Casimir bounds for a Heisenberg magnet on a graph of seven sites and ten bonds

Site i has spin sᵢ and spin vector Sᵢ (ħ = 1). Enclose the lowest eigenvalue E₀ of
  (a) H = 3S₁·S₂ + S₁·S₃ + S₂·S₃ + S₃·S₄ + S₃·S₅ + 3S₃·S₆ + S₄·S₆ + 3S₄·S₇ + S₅·S₆ + 3S₅·S₇, with spin 5/2 on sites 1, 2 and 3; 1/2 on sites 4, 5, 6 and 7
  (b) H = 4S₁·S₂ + 4S₁·S₃ + 4S₂·S₃ + S₃·S₄ + S₃·S₅ + 4S₃·S₆ + S₄·S₆ + 3S₄·S₇ + S₅·S₆ + 3S₅·S₇, with all spins 1
  (c) H = S₁·S₂ + S₁·S₃ + S₂·S₃ + S₃·S₄ + S₃·S₅ + S₃·S₆ + S₄·S₆ + S₄·S₇ + S₅·S₆ + S₅·S₇, with all spins 1

Bounds are rounded outwards (lower ones down, upper ones up). Percentages come from the rounded numbers as printed.

(a) Giving each term its own lowest eigenvalue, E₀ ≥ −117/2. Larger blocks can do better, and the addition of angular momenta solves some of them.

If the spins of two groups of sites add up to p ≥ q, the scalar product of their spin vectors is at least −q(p + 1). Allowing stars (a site with some of its neighbours), write H as the sum of the left sides in
  S₁·S₂ ≥ −(5/2)·(7/2) = −35/4
  3S₃·S₆ ≥ −3·(1/2)·(7/2) = −21/4
  S₁·(S₂ + S₃) ≥ −(5/2)·6 = −15
  S₂·(S₁ + S₃) ≥ −15
  S₄·(S₃ + S₆ + S₇) ≥ −(1/2)·(9/2) = −9/4
  S₅·(S₃ + S₆ + S₇) ≥ −9/4
  2S₇·(S₄ + S₅) ≥ −2·(1/2)·2 = −2
The shared terms add up: 1 + 1 + 1 = 3 for S₁·S₂; 1 + 2 = 3 for S₄·S₇, S₅·S₇. So E₀ ≥ −101/2 = −50.5.

Over all pairs of a group with total spin S, Σ Sᵢ·Sⱼ = [S(S+1) − Σ sᵢ(sᵢ+1)]/2. Allowing fully connected groups, write H as the sum of the left sides in
  2S₁·S₂ ≥ −2·(5/2)·(7/2) = −35/2
  S₃·S₆ ≥ −(1/2)·(7/2) = −7/4
  3S₇·(S₄ + S₅) ≥ −3·(1/2)·2 = −3
  S₁·S₂ + S₁·S₃ + S₂·S₃ ≥ (3/4 − 3·(35/4))/2 = −51/4
  S₃·S₄ + S₃·S₆ + S₄·S₆ ≥ (15/4 − 35/4 − 2·(3/4))/2 = −13/4
  S₃·S₅ + S₃·S₆ + S₅·S₆ ≥ −13/4
Here 2 + 1 = 3 for S₁·S₂; 1 + 1 + 1 = 3 for S₃·S₆. So E₀ ≥ −83/2 = −41.5. Allowing bipartite blocks (two groups with every bond between them) gains nothing.

For an upper bound, take the state with
  S₄ + S₅ + S₆ (spin 3/2) and S₃ + S₇ (spin 3) coupled to spin 3/2 up, with scalar product −6 and ⟨S₃ᶻ⟩ = 2, ⟨S₄ᶻ⟩ = ⟨S₅ᶻ⟩ = ⟨S₆ᶻ⟩ = −3/10, ⟨S₇ᶻ⟩ = 2/5
  the singlet S₁·S₂ = −35/4
In a group of sites at its largest spin p, Sᵢ acts as sᵢ/p times the group's spin, and an inner bond gives sᵢsⱼ. The moments follow from a rule: if spins p and q are coupled to total spin S with Sᶻ = S, the first has the mean z component [S(S+1) + p(p+1) − q(q+1)]/(2S + 2). A bond between separate factors of the state gives ⟨Sᵢᶻ⟩⟨Sⱼᶻ⟩. This gives ⟨H⟩ = 3·(−35/4) − 5/3 − 5/3 + 3·(−5/3) + 1/4 + 3·(−1/3) + 1/4 + 3·(−1/3) = −433/12 ≤ −36.0833.

Hence −41.5 ≤ E₀ ≤ −36.0833, a gap of 15% of the trial energy's depth below the spectrum's mean (at 0). Numerically (uncertified) E₀ ≈ −37.1800, so the lower bound has 80% of the slack.

(b) Term by term, E₀ ≥ −52.

Allowing stars, write H as the sum of the left sides in
  2S₁·S₂ ≥ −2·1·2 = −4
  S₁·(S₂ + S₃) ≥ −1·3 = −3
  S₂·(S₁ + S₃) ≥ −3
  2S₃·(S₁ + S₂ + S₆) ≥ −2·1·4 = −8
  S₃·(S₁ + S₂ + S₄ + S₅ + S₆) ≥ −1·6 = −6
  S₆·(S₃ + S₄ + S₅) ≥ −1·4 = −4
  3S₇·(S₄ + S₅) ≥ −3·1·3 = −9
Here 2 + 1 + 1 = 4 for S₁·S₂, S₃·S₆; 1 + 2 + 1 = 4 for S₁·S₃, S₂·S₃. So E₀ ≥ −37.

Allowing fully connected groups, write H as the sum of the left sides in
  2S₃·S₆ ≥ −4
  3S₇·(S₄ + S₅) ≥ −9
  4[S₁·S₂ + S₁·S₃ + S₂·S₃] ≥ 4(0 − 3·2)/2 = −12
  S₃·S₄ + S₃·S₆ + S₄·S₆ ≥ (0 − 3·2)/2 = −3
  S₃·S₅ + S₃·S₆ + S₅·S₆ ≥ −3
Here 2 + 1 + 1 = 4 for S₃·S₆. So E₀ ≥ −31. Allowing bipartite blocks gains nothing.

For an upper bound, take the state with
  S₄ + S₅ (spin 2) and S₇ coupled to spin 1 up, with scalar product −3 and ⟨S₄ᶻ⟩ = ⟨S₅ᶻ⟩ = 3/4, ⟨S₇ᶻ⟩ = −1/2
  the singlets S₁·S₂ = S₃·S₆ = −2
This gives ⟨H⟩ = 4·(−2) + 4·(−2) + 3·(−3/2) + 3·(−3/2) = −25.

Hence −31 ≤ E₀ ≤ −25, a gap of 24% of the trial energy's depth below the spectrum's mean (at 0). Numerically E₀ ≈ −25.9373, so the lower bound has 84% of the slack.

(c) Term by term, E₀ ≥ −20.

Allowing stars, write H as the sum of the left sides in
  (1/2)S₁·(S₂ + S₃) ≥ −(1/2)·1·3 = −3/2
  (1/2)S₂·(S₁ + S₃) ≥ −3/2
  (1/2)S₃·(S₁ + S₂ + S₄ + S₅ + S₆) ≥ −(1/2)·1·6 = −3
  (1/2)S₄·(S₃ + S₆ + S₇) ≥ −(1/2)·1·4 = −2
  (1/2)S₅·(S₃ + S₆ + S₇) ≥ −2
  (1/2)S₆·(S₃ + S₄ + S₅) ≥ −2
  (1/2)S₇·(S₄ + S₅) ≥ −3/2
Here 1/2 + 1/2 = 1 for S₁·S₂, S₁·S₃, S₂·S₃, S₃·S₄, S₃·S₅, S₃·S₆, S₄·S₆, S₄·S₇, S₅·S₆, S₅·S₇. So E₀ ≥ −27/2 = −13.5.

Allowing fully connected groups, write H as the sum of the left sides in
  (1/2)S₄·(S₃ + S₆ + S₇) ≥ −2
  (1/2)S₅·(S₃ + S₆ + S₇) ≥ −2
  (1/2)S₇·(S₄ + S₅) ≥ −3/2
  S₁·S₂ + S₁·S₃ + S₂·S₃ ≥ −3
  (1/2)[S₃·S₄ + S₃·S₆ + S₄·S₆] ≥ (1/2)(0 − 3·2)/2 = −3/2
  (1/2)[S₃·S₅ + S₃·S₆ + S₅·S₆] ≥ −3/2
Here 1/2 + 1/2 = 1 for S₃·S₄, S₄·S₆, S₄·S₇, S₃·S₅, S₅·S₆, S₅·S₇, S₃·S₆. So E₀ ≥ −23/2 = −11.5. Allowing bipartite blocks gains nothing.

For an upper bound, take the state with
  S₄ + S₅ (spin 2) and S₃ + S₆ + S₇ (spin 3) coupled to spin 1 up, with scalar product −8 and ⟨S₃ᶻ⟩ = ⟨S₆ᶻ⟩ = ⟨S₇ᶻ⟩ = 2/3, ⟨S₄ᶻ⟩ = ⟨S₅ᶻ⟩ = −1/2
  the singlet S₁·S₂ = −2
This gives ⟨H⟩ = −2 − 4/3 − 4/3 + 1 − 4/3 − 4/3 − 4/3 − 4/3 = −9.

Hence −11.5 ≤ E₀ ≤ −9, a gap of 28% of the trial energy's depth below the spectrum's mean (at 0). Numerically E₀ ≈ −9.6018, so the lower bound has 76% of the slack.